Comparing two shapes by bounds, starting from 8 electrons in 6 orbitals of methylglyoxal with the three bonds at C4 in one plane

Methylglyoxal (C₃H₄O₂, SMILES CC(=O)C=O, with its heavy atoms numbered from the left), with the three bonds at C4 in one plane. Bond lengths in Å: C4–O5 1.20; C4–H9 1.11. We keep 8 electrons in 6 localized RHF/6-31G* orbitals, and freeze the other 30. Filled in the mean field: 1 = sp(O5), 2 = σ(C4–H9), 3 = π(C4–O5), 4 = p(O5). Empty: 5 = π*(C4–O5), 6 = σ*(C4–H9).
H = Σ h_pq E_pq + ½ Σ (pq|rs) (E_pq E_rs − δ_qr E_ps), where E_pq = a†_p↑ a_q↑ + a†_p↓ a_q↓. It is defined by these rounded integrals, in millihartree, with h_pq = h_qp and (pq|rs) = (qp|rs) = (rs|pq). Any others are small, and are set to zero.
h11 = −4688, h22 = −3301, h33 = −4071, h44 = −4356, h55 = −3482, h66 = −2452, h12 = 29, h14 = 18, h16 = −33, h24 = 153, h26 = −350, h35 = 572, h36 = −4, h46 = −221, h56 = 4
(11|11) = 885, (11|22) = 264, (11|33) = 576, (11|44) = 709, (11|55) = 493, (11|66) = 285, (22|22) = 710, (22|33) = 359, (22|44) = 309, (22|55) = 446, (22|66) = 642, (33|33) = 581, (33|44) = 580, (33|55) = 532, (33|66) = 367, (44|44) = 752, (44|55) = 499, (44|66) = 329, (55|55) = 564, (55|66) = 444, (66|66) = 634
(13|13) = 61, (14|14) = 100, (15|15) = 52, (16|16) = 7, (23|23) = 12, (24|24) = 5, (25|25) = 34, (26|26) = 156, (34|34) = 26, (35|35) = 158, (36|36) = 8, (45|45) = 14, (46|46) = 21, (56|56) = 23
(11|12) = 6, (11|16) = 17, (11|24) = −14, (11|26) = 43, (11|35) = −204, (11|46) = 82, (22|12) = −9, (22|14) = −8, (22|16) = −10, (22|24) = 13, (22|26) = 18, (22|35) = 96, (22|46) = −40, (33|12) = −3, (33|16) = 6, (33|24) = −18, (33|26) = 74, (33|35) = −90, (33|46) = 35, (44|16) = 10, (44|24) = −21, (44|26) = 52, (44|35) = −158, (44|46) = 73, (55|12) = −5, (55|16) = 4, (55|24) = −14, (55|26) = 105, (55|46) = 15, (66|12) = −7, (66|14) = −5, (66|16) = −7, (66|24) = 11, (66|35) = 82, (66|46) = −38
(12|14) = 2, (12|26) = −4, (12|35) = −4, (13|15) = −54, (14|16) = 23, (14|26) = 2, (15|23) = −4, (15|25) = −8, (15|36) = −3, (15|56) = −4, (16|35) = −7, (16|46) = 3, (23|25) = 19, (23|34) = −2, (23|36) = 8, (23|56) = 14, (24|26) = −19, (24|35) = 3, (24|46) = −3, (25|34) = −2, (25|36) = 14, (25|56) = 24, (26|35) = 33, (26|46) = 9, (34|36) = 2, (34|45) = −17, (34|56) = −6, (35|46) = −42, (36|45) = −4, (36|56) = 12, (45|56) = 2

H′ is for the same electrons at another shape. Methylglyoxal (C₃H₄O₂, SMILES CC(=O)C=O, with its heavy atoms numbered from the left), with the three bonds at C4 each 40° out of plane. Bond lengths in Å: C4–O5 1.20; C4–H9 1.11. The orbitals are named as before.
H′ has the same form, plus the constant 604 for the change in the energy of the nuclei and frozen electrons:
h11 = −4757, h22 = −3363, h33 = −4037, h44 = −4477, h55 = −3539, h66 = −2628, h12 = 22, h13 = −18, h14 = 21, h16 = −26, h23 = −75, h24 = 144, h25 = −125, h26 = −172, h34 = 5, h35 = 541, h36 = −193, h45 = −19, h46 = −60, h56 = 217
(11|11) = 889, (11|22) = 292, (11|33) = 525, (11|44) = 733, (11|55) = 504, (11|66) = 306, (22|22) = 654, (22|33) = 405, (22|44) = 334, (22|55) = 450, (22|66) = 597, (33|33) = 533, (33|44) = 546, (33|55) = 526, (33|66) = 402, (44|44) = 792, (44|55) = 514, (44|66) = 343, (55|55) = 577, (55|66) = 424, (66|66) = 616
(12|12) = 3, (13|13) = 48, (14|14) = 106, (15|15) = 54, (16|16) = 5, (23|23) = 33, (24|24) = 3, (25|25) = 38, (26|26) = 146, (34|34) = 22, (35|35) = 151, (36|36) = 31, (45|45) = 17, (46|46) = 5, (56|56) = 24
(11|12) = 15, (11|13) = 7, (11|15) = 2, (11|16) = 16, (11|23) = −10, (11|24) = −3, (11|25) = 21, (11|26) = 9, (11|35) = −190, (11|36) = 56, (11|45) = 5, (11|46) = 27, (11|56) = −41, (22|12) = −21, (22|14) = −11, (22|15) = −9, (22|16) = −5, (22|23) = 39, (22|25) = 30, (22|26) = 45, (22|34) = −2, (22|35) = 82, (22|36) = −41, (22|46) = −11, (22|56) = 21, (33|12) = −4, (33|13) = 3, (33|15) = 3, (33|23) = −4, (33|24) = −10, (33|25) = 8, (33|26) = 34, (33|35) = −49, (33|36) = 35, (33|46) = 5, (33|56) = −9, (44|12) = 5, (44|13) = 3, (44|14) = −2, (44|15) = 5, (44|16) = 7, (44|23) = −6, (44|24) = −10, (44|25) = 18, (44|26) = 16, (44|35) = −157, (44|36) = 52, (44|45) = 5, (44|46) = 23, (44|56) = −32, (55|12) = −5, (55|13) = −2, (55|15) = 10, (55|23) = −18, (55|24) = −7, (55|25) = −2, (55|26) = 80, (55|34) = −3, (55|35) = 7, (55|36) = 36, (55|46) = 3, (55|56) = 2, (66|12) = −19, (66|13) = 4, (66|14) = −10, (66|15) = −11, (66|23) = 50, (66|25) = 28, (66|26) = −25, (66|34) = −2, (66|35) = 55, (66|36) = −48, (66|46) = −13, (66|56) = 21
(12|13) = −4, (12|14) = 4, (12|15) = 5, (12|23) = −4, (12|25) = −2, (12|35) = −8, (12|36) = 3, (12|56) = −2, (13|15) = −49, (13|16) = 12, (13|26) = −4, (13|36) = −2, (13|46) = 2, (14|16) = 9, (14|23) = −3, (14|26) = 4, (14|34) = −2, (14|36) = 7, (14|45) = 4, (15|16) = −12, (15|23) = −8, (15|25) = −7, (15|26) = 6, (15|36) = 3, (15|46) = −2, (15|56) = −3, (16|26) = −7, (16|35) = −6, (23|25) = 28, (23|26) = −39, (23|35) = −6, (23|36) = −11, (23|46) = −3, (23|56) = 12, (24|26) = −4, (24|36) = −3, (25|26) = −11, (25|35) = −19, (25|36) = 5, (25|56) = 16, (26|35) = 44, (26|36) = 29, (26|45) = −2, (26|46) = 3, (26|56) = 6, (34|35) = −3, (34|45) = −17, (34|46) = 5, (34|56) = −3, (35|36) = −20, (35|45) = −4, (35|46) = −14, (35|56) = 31, (36|45) = −2, (36|46) = 4, (36|56) = 4, (45|46) = −3, (46|56) = −4

What does the change of shape cost in the lowest singlet level? Bound it from both sides. The answer is for these Hamiltonians, not the real molecule. The exact low levels and their states were computed first, by diagonalization. No proof relies on them, but they were used to pose the problem, and help to choose where to start, which bounds to try or keep and when to stop. A ket such as |222ud0⟩ is the normalized, spin-adapted configuration with those occupations n1, n2, …, where u and d are single electrons that raise and lower the running spin by ½ (Condon–Shortley phases, creators in orbital order). Numbers are shown rounded, so 0.00 need not be exactly zero, and bounds are rounded outwards. Any number whose inputs aren't all shown comes from unrounded values, and a list of the lowest or largest may stop within a tie.

Setting up
E₁ ≤ E₂ ≤ … are the levels of H on the 105 singlet configurations of 8 electrons.
Measure energies from ⟨222200|H|222200⟩ = −19124. The mean field of |222200⟩, F_pq = h_pq + Σ_r n_r [(pq|rr) − ½(pr|rq)], has F11 = −866, F22 = −744, F33 = −559, F44 = −539, F55 = 200, F66 = 602, F12 = 20 and F24 = 81, with the rest at most 4 in size.
The lowest diagonal energies:
  |222200⟩ at 0
  ⟨222ud0|H|222ud0⟩ = F55 − F44 − (44|55) + 2(45|45) = 200 + 539 − 499 + 2·14 = 268 (p(O5) → π*)
  ⟨22u2d0|H|22u2d0⟩ = F55 − F33 − (33|55) + 2(35|35) = 200 + 559 − 532 + 2·158 = 543 (π → π*)
  |2u22d0⟩ at 566, |u222d0⟩ at 677
E′₁ ≤ E′₂ ≤ … are the levels of H′ on the 105 singlet configurations of 8 electrons. In the working for a level of H′, every H and integral refers to H′. The mean field of |222200⟩ in H′ has F11 = −925, F22 = −686, F33 = −655, F44 = −590, F55 = 189, F66 = 481, F12 = 18, F23 = −68, F24 = 104 and F56 = 141, with the rest at most 4 in size.
The lowest diagonal energies:
  |222200⟩ at 238
  ⟨222ud0|H′|222ud0⟩ = 238 + F55 − F44 − (44|55) + 2(45|45) = 238 + 189 + 590 − 514 + 2·17 = 537 (p(O5) → π*)
  ⟨2u22d0|H′|2u22d0⟩ = 238 + F55 − F22 − (22|55) + 2(25|25) = 238 + 189 + 686 − 450 + 2·38 = 739 (σ → π*)
  |22u2d0⟩ at 858, |2u2d20⟩ at 933

Second-order estimates
A configuration with coupling r that lies Δ higher should lower a state by the gain √(Δ²/4 + r²) − Δ/2 ≈ r²/Δ. Summed gains give estimates but prove nothing:
  E₁ from |222200⟩: 0 − 28 for |220220⟩ (r = 158, Δ = 851) − 13.6 for |202202⟩ (r = 156, Δ = 1780) − 3.0 for |22uudd⟩ (r = 66, Δ = 1449.5) − 7.5 for the rest = −52
  E′₁ from |222200⟩: 238 − 22 for |220220⟩ (r = 151, Δ = 996) − 14 for |202202⟩ (r = 146, Δ = 1508) − 3.4 for |2uu2dd⟩ (r = 68, Δ = 1357) − 9.7 for the rest = 189

A lower bound on E′₂
Bounds on E′₂, E′₃, E′₄ and E′₅ were sought with six model spaces from a greedy search, and the one below was picked for a wide gap, favouring fewer states to follow. Another on E′₂ reached β = 230 (computed), but the simpler proof is kept. Gershgorin's theorem, with positive weights w, comes from a square (w_g c_f ± w_f c_g)² in the amplitudes of each two coupled configurations. Outside a chosen model space, it puts H above the diagonal matrix G_f = H_ff − R_f/w_f, with R_f = Σ |H_fg| w_g over the others outside. If the model space has m configurations, then by min-max level m + 1 is at least the lowest row G_f.
Take |222200⟩ as the model space. Equal weights give:
  |222ud0⟩: 537 − (181 to |22ud20⟩ + 167 to |222u0d⟩ + 146 to |202ud2⟩ + 679 to 45 others) = −636
  |2u22d0⟩: 739 − (103 to |2ud220⟩ + 103 to |2ud2ud⟩ + 98 to |2u220d⟩ + 605 to 43 others) = −170
  |222u0d⟩: 976 − (234 to |22uudd⟩ + 167 to |222ud0⟩ + 165 to |22udud⟩ + 967 to 41 others) = −557
The other 101 rows are at least −437. So E′₂ ≥ −636. No weights can lift every row above a configuration's second-order energy, the lowest root of t = H_ff − Σ H_fg²/(H_gg − t), since each neighbour g needs w_g ≥ |H_fg| w_f/(H_gg − t). The lowest root, for |222ud0⟩, is t = 537 − 167²/(976 − t) − 181²/(1094 − t) − 97²/(739 − t) − … = 387. The true limit for weights is 211 (computed), the lowest level outside the model space if every coupling is made negative. To reach a target t, start at w = 1 and keep raising each weight to the first whole number above R_f/(H_ff − t).
Take the target t = 200, which bisection finds to be the highest multiple of 5 that weights of up to 200 reach. 22 rows fall short, the worst needing 1173/337 = 3.5 for |222ud0⟩, 909/539 = 1.7 for |2u22d0⟩ and 1533/776 = 2.0 for |222u0d⟩. The weights settle at 164 for |222ud0⟩; 90 for |222u0d⟩; 76 for |22ud20⟩; 68 for |2u22d0⟩; 57 for |2u2dud⟩; 51 for |2u2d20⟩ and |22udud⟩; 2 to 46 for 95 more; 1 elsewhere. For example:
  |222ud0⟩: 537 − (167·90 to |222u0d⟩ + 181·76 to |22ud20⟩ + 26416 to 46 others)/164 = 200
  |222u0d⟩: 976 − (167·164 to |222ud0⟩ + 234·46 to |22uudd⟩ + 31506 to 42 others)/90 = 202
So E′₂ ≥ 200.

A trial state for E′₁
Let ψ be the normalized lowest state in a trial space of selected configurations, with the mean μ (an upper bound), the residual r = (H − μ)ψ and the variance σ² = |r|². Select |222200⟩. Then μ = 238.0 and σ² = 61900. If the first level is E and the second is at least β > μ, then ⟨(H − E)(H − β)⟩ ≥ 0 gives Temple's bound E ≥ μ − σ²/(β − μ), whose last term is the loss. With β = 200, which isn't above μ, there's no bound yet. Each addition cancels its share of σ², but brings new residuals.
Candidates to add:
  |220220⟩ (π² → π*²): r = 151, Δ = 996, gain 22, share 37%
  |2uu2dd⟩: r = 68, Δ = 1357, gain 3.4, share 7%
  |2ud2ud⟩: r = −49, Δ = 1105, gain 2.2, share 4%
  |2ud202⟩: r = −41, Δ = 1536, gain 1.1, share 3%
  |202202⟩ (σ² → σ*²): r = 146, Δ = 1508, gain 14, share 34%
  |022220⟩: r = 54, Δ = 1786, gain 1.6, share 5%
Add all but |2ud2ud⟩ and |2ud202⟩, the best four of these for the window. Then μ = 199.2 and σ² = 14600. With β = 200, E′₁ ≥ 199.218 − 14600/0.782 = −18500. Choosing by gain gives μ = 199.192, σ² = 15835, E′₁ ≥ −19400.

A lower bound on E₂
Bounds on E₂, E₃, E₄ and E₅ were sought with four model spaces from a greedy search, and the one below was picked for a wide gap, favouring fewer states to follow.
Take |222200⟩ as the model space. Equal weights give:
  |222ud0⟩: 268 − (177 to |22ud20⟩ + 156 to |202ud2⟩ + 67 to |2u22d0⟩ + 362 to 26 others) = −494
  |22u2d0⟩: 543 − (156 to |20u2d2⟩ + 130 to |220220⟩ + 80 to |220u2d⟩ + 515 to 25 others) = −338
  |222u0d⟩: 854 − (260.9 to |22uudd⟩ + 191.6 to |22udud⟩ + 158 to |220u2d⟩ + 738.65 to 25 others) = −495.15
The other 101 rows are at least −215. So E₂ ≥ −496. The lowest root, for |222ud0⟩, is t = 268 − 177²/(778 − t) − 156²/(2031 − t) − 67²/(566 − t) − … = 181. The true limit for weights is 152 (computed).
Take the target t = 100, which bisection finds to be the highest multiple of 20 that weights of up to 20 reach. Nine rows fall short, the worst needing 762/168 = 4.5 for |222ud0⟩, 881/443 = 2.0 for |22u2d0⟩ and 1349/754 = 1.8 for |222u0d⟩. The weights settle at 15 for |222ud0⟩; 6 for |22ud20⟩; 5 for |22u2d0⟩, |2u22d0⟩ and |222u0d⟩; 4 for |22uudd⟩; 2 to 3 for 27 more; 1 elsewhere. For example:
  |222ud0⟩: 268 − (177·6 to |22ud20⟩ + 67·5 to |2u22d0⟩ + 1031 to 27 others)/15 = 106
  |22ud20⟩: 778 − (177·15 to |222ud0⟩ + 73·3 to |2ud220⟩ + 876 to 26 others)/6 = 153
So E₂ ≥ 100.

A trial state for E₁
Select |222200⟩. Then μ = 0.0 and σ² = 64100. With β = 100, E₁ ≥ 0.0 − 64150/100 = −642. From here, aim for a window of at most 2 on E′₁ − E₁.

Now E′₁ − E₁ lies in [−18500, 841.3], whose width has 18699.3 from E′₁ and 642 from E₁.

Improving the trial state for E′₁
Candidates to add:
  |2202ud⟩ (π² → π* σ*): r = −0.14·199 − 0.985·28 − 0.035·59 = −58, Δ = 1326, gain 2.5, share 23%
  |220202⟩: r = 0.985·31 − 0.14·24 − 0.091·33 + 0.035·8.7 = 24.5, Δ = 1914, gain 0.31, share 4%
  |2ud220⟩ (σ π → π*²): r = 0.985·27 + 0.14·115 + 0.035·11 − 0.025·5.7 = 43, Δ = 1010, gain 1.8, share 13%
  |2ud2ud⟩ (σ π → π* σ*): r = −0.985·49 + 0.035·197 + 0.14·20 + 0.091·20 = −37, Δ = 1144, gain 1.2, share 9%
  |2ud202⟩ (σ π → σ*²): r = −0.985·41 + 0.091·51 − 0.035·11 = −36.1, Δ = 1575, gain 0.83, share 9%
  |202220⟩: r = 0.985·38 − 0.14·33 − 0.091·24 + 0.035·8.7 + … = 30.8, Δ = 1296, gain 0.73, share 6.5%
  |2022ud⟩: r = −0.985·15.6 − 0.091·154 + 0.035·59 = −27.3, Δ = 1273, gain 0.59, share 5%
  |200222⟩ (σ² π² → π*² σ*²): r = −0.14·146 − 0.091·151 − 0.035·68 = −36.6, Δ = 2475, gain 0.54, share 9%
This step's goal is to bring the window on E′₁ below 0.92. Steps of up to six configurations were tried, but the best of each size falls short of that. Add all but |2ud202⟩ and |2022ud⟩, the best six of these for the window. Then μ = 190.1 and σ² = 4980. So E′₁ ≥ 190.07 − 4980/9.93 = −312. Choosing by gain gives μ = 190.06, σ² = 6160, E′₁ ≥ −430. Choosing by share gives μ = 190.166, σ² = 5448, E′₁ ≥ −364.

Now E′₁ − E₁ lies in [−312, 832.1], whose width has 502.1 from E′₁ and 642 from E₁.

Improving the trial state for E₁
Candidates to add:
  |22uudd⟩: r = 66, Δ = 1449.5, gain 3.0, share 7%
  |220220⟩ (π² → π*²): r = 158, Δ = 851, gain 28, share 39%
  |202202⟩ (σ² → σ*²): r = 156, Δ = 1780, gain 14, share 38%
  |022220⟩: r = 52, Δ = 1713, gain 1.6, share 4%
This step's goal is to bring the window on E₁ below 0.92. Steps of up to five configurations, from a longer list, were tried, but the best of each size falls short of that, so settle for a smaller one. Add |22uudd⟩, |220220⟩ and |202202⟩, the best three of these for the window. Then μ = −43.2 and σ² = 10200. So E₁ ≥ −43.15 − 10200/143 = −115.

Now E′₁ − E₁ lies in [−268.9, 305.1], whose width has 502.1 from E′₁ and 71.9 from E₁.

Improving the trial state for E′₁
The largest |r| are 33 on |2022ud⟩, 31 on |2ud202⟩ and 21 on |0222ud⟩. Totals above each cut:
  above 10: 12 configurations, gain 3.2, share 83%
  above 5: 23 configurations, gain 3.6, share 97%
  above 3: 30 configurations, gain 3.7, share 99%
  above 1: 47 configurations, gain 3.7, share 99.8%
This step's goal is to bring the window on E′₁ below 0.92. Of the cuts on |r| that were tried (30, 20, 10, 5, 3, 2 and 1), take the highest that meets the goal. Add all above 1, and then any whose new residuals are above it, which takes the trial space from 11 to 76 configurations. Then μ = 186.02 and σ² = 5.78. So E′₁ ≥ 186.02 − 5.78/14.0 = 185.60.

Now E′₁ − E₁ lies in [228.7, 301.02], whose width has 0.42 from E′₁ and 71.9 from E₁.

Improving the trial state for E₁
Candidates to add:
  |222002⟩: r = 0.981·21 − 0.035·73 − 0.084·5 = 18, Δ = 2437, gain 0.13, share 3%
  |22u2d0⟩: r = −0.171·130 + 0.981·2.8 − 0.035·24 = −20.3, Δ = 586, gain 0.70, share 4%
  |22udud⟩ (π p(O5) → π* σ*): r = 0.9811·46 − 0.1705·30 − 0.035·136 = 35.26, Δ = 1390, gain 0.89, share 12%
  |220u2d⟩: r = 0.035·407 + 0.17·57 = 24, Δ = 2037, gain 0.28, share 6%
  |2u2d02⟩: r = −0.981·12.7 − 0.084·115 − 0.035·40 = −23.5, Δ = 1713, gain 0.32, share 5%
  |2ud2ud⟩ (σ π → π* σ*): r = −0.981·47 + 0.17·5 + 0.084·5 − 0.035·7.8 = −45, Δ = 1177, gain 1.7, share 20%
  |202220⟩ (σ² → π*²): r = 0.981·34 − 0.17·12 − 0.084·23 = 29.4, Δ = 1489, gain 0.58, share 8%
  |200222⟩ (σ² π² → π*² σ*²): r = −0.17·156 − 0.084·158 = −40, Δ = 2648, gain 0.60, share 16%
  |022220⟩ (sp(O5)² → π*²): r = 0.981·52 − 0.17·61 = 40.6, Δ = 1756, gain 0.94, share 16%
This step's goal is to bring the window on E₁ below 1.5. Steps of up to six configurations were tried, but the best of each size falls short of that. The step taken has one more, so as not to split a near-tie in the estimates. Add all but |222002⟩ and |22u2d0⟩, the best seven of these for the window. Then μ = −48.6 and σ² = 1810. So E₁ ≥ −48.56 − 1810/149 = −60.8. Choosing by gain gives μ = −49.07, σ² = 2105, E₁ ≥ −63.2.
The largest |r| are 22 on |22u2d0⟩, 19 on |222002⟩ and 12 on |2u022d⟩. Totals above each cut:
  above 10: four configurations, gain 1.2, share 61%
  above 5: 15 configurations, gain 1.5, share 92%
  above 3: 22 configurations, gain 1.6, share 99%
  above 0.5: 33 configurations, gain 1.6, share 99.91%
This step's goal is to bring the window on E₁ below 1.5. Of the cuts on |r| that were tried (20, 10, 5 and 3), take the highest that meets the goal. Add all above 5, and then any whose new residuals are above it, which takes the trial space from 11 to 27 configurations. Then μ = −50.18 and σ² = 140. So E₁ ≥ −50.18 − 140/150 = −51.12.

Result
E′₁ lies in [185.6, 186.02] and E₁ lies in [−51.12, −50.18]. So the change in energy, E′₁ − E₁, is between 185.6 + 50.18 = 235.78 and 186.02 + 51.12 = 237.14, or in [619.0, 622.7] kJ/mol. Diagonalization gives E′₁ − E₁ = 236.26 (computed).